Fermions at fillings 3/8, 1/2 and 2/3 of the lowest Landau level, with V₁ = 1, V₃ = 0.1, V₅ = 0.1 and V₇ = 0.5

Spin-polarized fermions on the infinite plane are confined to the lowest Landau level, with ν particles per flux quantum. A pair with relative angular momentum m costs Vₘ, with V₁ = 1, V₃ = 0.1, V₅ = 0.1 and V₇ = 0.5, and all others zero. We bound e, the least energy per particle, in this projected model.

Bounds are rounded outwards: lower ones down, and upper ones (the trial states' energies) up. Gaps and percentages come from the printed numbers.

The guiding centres Rⱼ have a structure factor s = ⟨|Σⱼ exp(ik·Rⱼ)|²⟩/N ≥ 0, averaged over angles and without the mean density's peak. Write x = k² and [f] = ∫s f exp(−x/2) dx. A particle has on average aₘ = 2ν − 2(−1)ᵐ + [Lₘ] ≥ 0 partners of relative angular momentum m, with Laguerre's Lₘ(x). The statistics make aₘ = 0 for even m. Pairs of holes can't be negative in number either, so aₘ ≥ 8 − 4/ν for odd m. With U = L₁ + 0.1L₃ + 0.1L₅ + 0.5L₇ = 17/10 − (53/10)x + (59/10)x² − (31/10)x³ + (3/4)x⁴ − (53/600)x⁵ + (7/1440)x⁶ − (1/10080)x⁷, e = ½ΣVₘaₘ = 1.7ν + 1.7 + [U]/2. Since s ≥ 0, any W ≤ U has [W] ≤ [U]. A certificate is a W whose moment the constraints bound from below. Interval arithmetic proves each inequality for all x > 0.

Those are the pair constraints. For three-fermion operators O, ⟨O†O + OO†⟩ ≥ 0 gives matrix conditions on the same unknowns. T2 is for a pair with odd m and a hole with angular momentum j about it, up to some m + j. Its diagonal is aₘ/4 + [ψ] ≥ 1, where ψ = 2(i!/(i + l)!) xˡ Lᵢ⁽ˡ⁾(x)² exp(−x/2), i = min(m, j) and l = |m − j|. T1 is for three particles, up to some total angular momentum, and starts with 3a₁ + a₃ ≥ 16 − 16/(3ν).

ν = 3/8.
W = −0.297L₀ + 0.798L₁ − 0.155L₂ − 0.07L₄ + 0.053L₅ − 0.032L₆ + 0.482L₇ − 0.007L₈ + 0.001L₁₀ + 0.001L₁₁ = 0.774 − 3.62x + 9.501x²/2 − 16.373x³/6 + 16.635x⁴/24 − 10.305x⁵/120 + 3.818x⁶/720 − 0.876x⁷/5040 + 0.203x⁸/40320 − 0.065x⁹/362880 + 0.012x¹⁰/3628800 − 0.001x¹¹/39916800 ≤ U

x | 0.5 | 1 | 1.7 | 4.6 | 7 | 11.9 | 15
U | 0.182 | −0.134 | −0.366 | −3.970 | −3.264 | −37.38 | 98.58
W | −0.149 | −0.212 | −0.367 | −3.975 | −3.482 | −37.55 | 96.20

So [W] = −3.788 − 1.548ν + 0.798a₁ + 0.053a₅ + 0.482a₇ + 0.001a₁₁, and e ≥ 2.3375 − 2.18425 = 0.15325.

ν = 1/2. Use T2 for m = 1 and j = 4, with ψ = (1/12)x³(4 − x)² exp(−x/2). The optimum with pair constraints alone violates it, with a₁/4 + [ψ] = 0.527.
W = −0.56L₀ + 0.9325L₁ − 0.28L₂ + 0.28L₃ − 0.02L₄ − 0.05L₆ + 0.5L₇ + 0.37ψ = 0.8025 − 4.3325x + 10.19x²/2 − 16.7x³/6 + 16.73x⁴/24 − 10.2x⁵/120 + 3.45x⁶/720 − 0.5x⁷/5040 + 0.37ψ ≤ U

x | 0.5 | 1 | 2.4 | 5 | 7 | 10 | 18.9
U | 0.182 | −0.134 | −1.157 | −3.887 | −3.264 | −25.59 | −141
W | −0.360 | −0.433 | −1.167 | −3.914 | −4.543 | −38.44 | −149

So [W] = −5021/1200 + 0.5a₇ + 0.37(a₁/4 + [ψ] − 1) + 0.28(3a₁ + a₃ − 16/3), and e ≥ 2.55 − 5021/2400 = 1099/2400.

ν = 2/3.
W = −0.4L₀ + 0.75L₁ − 0.18L₂ − 0.07L₄ + 0.06L₅ − 0.02L₆ + 0.5L₇ = 0.64 − 3.79x + 10.2x²/2 − 17.42x³/6 + 17.43x⁴/24 − 10.44x⁵/120 + 3.48x⁶/720 − 0.5x⁷/5040 ≤ U

x | 0.5 | 1 | 2.1 | 4 | 6 | 10 | 16.2
U | 0.182 | −0.134 | −0.743 | −3.668 | −3.151 | −25.59 | 198
W | −0.300 | −0.309 | −0.748 | −3.729 | −3.179 | −26.82 | 197

So [W] = −329/150 + 0.75(a₁ − 2) + 0.06(a₅ − 2) + 0.5(a₇ − 2), and e ≥ 17/6 − 329/300 = 521/300.

Upper bounds come from Hartree–Fock states. Uniform occupation gives 2νΣVₘ, and each density wave adds its direct energy less its exchange. Laughlin's 1/p state has aₘ = 0 for m < p, so its energy is at most the largest that the constraints then allow. Each crystal starts as named and is iterated towards self-consistency, which changes its pattern where marked. Five crystals that converged poorly, and two with nearly the same aₘ as others, are left out.

State | ν = 3/8 | ν = 1/2 | ν = 2/3
uniform occupation | 1.275 | 1.700 | 2.267
stripes | 0.790 (period 3.4) | 1.268 (period 3.4) | 2.028 (period 3.4)
triangular Wigner crystal | 0.761 | 1.190 | 2.047 (of holes)
domains of Laughlin's 1/3 and 2/3 | 1.570 | 2.028 | 2.371
triangular crystal of 2-particle bubbles | – | 1.509 (partly rearranged) | –
triangular crystal of 3-particle bubbles | – | – | 2.221 (of holes)

Optimized lower bounds follow, first from the pair constraints up to a given m, and last with one group of them left out.

Constraints | ν = 3/8 | ν = 1/2 | ν = 2/3 | Time
m ≤ 7 | 0.126 | 0.381 | 1.740 | 0.04 s
m ≤ 11 | 0.156 | 0.383 | 1.759 | 0.06 s
m ≤ 15 | 0.157 | 0.384 | 1.759 | 0.07 s
m ≤ 19 | 0.159 | 0.386 | 1.761 | 0.08 s
pairs and T1 to 15 | 0.166 | 0.716 | 1.761 | 0.2 s
pairs and T2 to 4 | 0.159 | 0.390 | 1.761 | 0.09 s
pairs and T2 to 10 | 0.185 | 0.773 | 1.768 | 0.4 s
pairs and T1 to 15 and T2 to 16 | 0.210 | 0.840 | 1.776 | 1.7 s
m ≤ 19 without aₘ ≥ 0 | −0.477 | 0.298 | 1.761 | –
m ≤ 19 without hole pairs | – | – | 1.332 | –

With gaps relative to the best trial energy:
At ν = 3/8, 0.210 ≤ e ≤ 0.761 (72%); T1 and T2 close 8.5% of the gap that pairs leave.
At ν = 1/2, 0.840 ≤ e ≤ 1.190 (29%); T1 and T2 close 56% of the gap that pairs leave.
At ν = 2/3, 1.776 ≤ e ≤ 2.028 (12%); T1 and T2 close 5.6% of the gap that pairs leave.

The first amplitudes at the relaxations' optima are uncertified, and 0 means under 0.0005.

m | 1 | 3 | 5 | 7
ν = 3/8: aₘ with pair constraints | 0 | 3.20 | 0 | 0
with T1 and T2 | 0 | 3.09 | 1.11 | 0
in the best trial state | 0.46 | 1.80 | 2.13 | 1.33
ν = 1/2: aₘ with pair constraints | 0.17 | 4.70 | 1.35 | 0
with T1 and T2 | 0.77 | 3.27 | 1.83 | 0.81
in the best trial state | 1.17 | 2.58 | 1.99 | 1.50
ν = 2/3: aₘ with pair constraints | 2.00 | 3.22 | 2.00 | 2.00
with T1 and T2 | 2.00 | 3.39 | 2.13 | 2.00
in the best trial state | 2.26 | 2.89 | 2.70 | 2.46